Local energies for the three-state quantum Potts model on a star with three arms

The bonds ⟨ij⟩ are 1–2, 1–3, 1–4. Each site has one of three colours. A bond with equal colours has energy J, and each change of one site's colour has amplitude −h. Enclose the lowest eigenvalue E₀ for
  J = −3; h = 3 on site 1 and 2 elsewhere

Bounds are rounded outwards (lower ones down, upper ones up). Percentages come from the rounded numbers as printed.

No off-diagonal element is positive, so by Perron–Frobenius some ground state is nonnegative and has every symmetry. Up to the site permutations (2 3 4) and (2 3), and renaming the colours, the amplitudes (with their weights) are ψ₁ on AAAA (3), ψ₂ on AAAB (18), ψ₃ on AABB (18), ψ₄ on AABC (18), ψ₅ on ABBB (6), ψ₆ on ABBC (18). The weight w counts the configurations that share an amplitude. H is symmetric for the squared norm Σ wψ², and ⟨H⟩ = Σ wψ(Hψ)/Σ wψ². On the amplitudes, H acts as
  (Hψ)₁ = −9ψ₁ − 12ψ₂ − 6ψ₅
  (Hψ)₂ = −2ψ₁ − 8ψ₂ − 7ψ₃ − 4ψ₄ − 3ψ₆
  (Hψ)₃ = −7ψ₂ − 3ψ₃ − 4ψ₄ − 2ψ₅ − 5ψ₆
  (Hψ)₄ = −4ψ₂ − 4ψ₃ − 9ψ₄ − 4ψ₆
  (Hψ)₅ = −3ψ₁ − 6ψ₃ − 3ψ₅ − 6ψ₆
  (Hψ)₆ = −3ψ₂ − 5ψ₃ − 4ψ₄ − 2ψ₅ − 4ψ₆
The row sums are −27, −24, −21, −21, −18, −18, so E₀ ≥ −27 (Gershgorin).

For any positive ψ, the lowest level is a weighted average of the entry-by-entry ratios Hψ/ψ, as the overlap of ψ with that nonnegative ground state shows. So the least ratio is a lower bound (Barta), while ⟨H⟩ is an upper bound. ψ = (6, 5, 4, 4, 3, 3) gives Hψ = (−132, −105, −84, −84, −69, −69), with ratios −22, −21, −21, −21, −23, −23. The least gives E₀ ≥ −23, and ⟨H⟩ = (−2376 − 9450 − 6048 − 6048 − 1242 − 3726)/(108 + 450 + 288 + 288 + 54 + 162) = −107/5 = −21.4.

ψ = (20, 15, 12, 12, 11, 10) gives Hψ = (−426, −322, −261, −256, −225, −215), with ratios of about −21.3, −21.47, −21.75, −21.33, −20.45, −21.5. The least gives E₀ ≥ −87/4 = −21.75, and ⟨H⟩ = (−25560 − 86940 − 56376 − 55296 − 14850 − 38700)/(1200 + 4050 + 2592 + 2592 + 726 + 1800) = −5143/240 ≤ −21.4291.

ψ = (90, 69, 56, 55, 48, 46) gives Hψ = (−1926, −1482, −1197, −1179, −1026, −987), with ratios of about −21.4, −21.48, −21.375, −21.44, −21.375, −21.46. The least gives E₀ ≥ −494/23 ≥ −21.4783, and ⟨H⟩ = (−520020 − 1840644 − 1206576 − 1167210 − 295488 − 817236)/(24300 + 85698 + 56448 + 54450 + 13824 + 38088) ≤ −21.4332.

Hence −21.4783 ≤ E₀ ≤ −21.4332, a gap of 0.36% of the trial energy's depth below the best unsymmetrized configuration (at −9). Numerically (uncertified) E₀ ≈ −21.4334, so the lower bound has over 99% of the slack.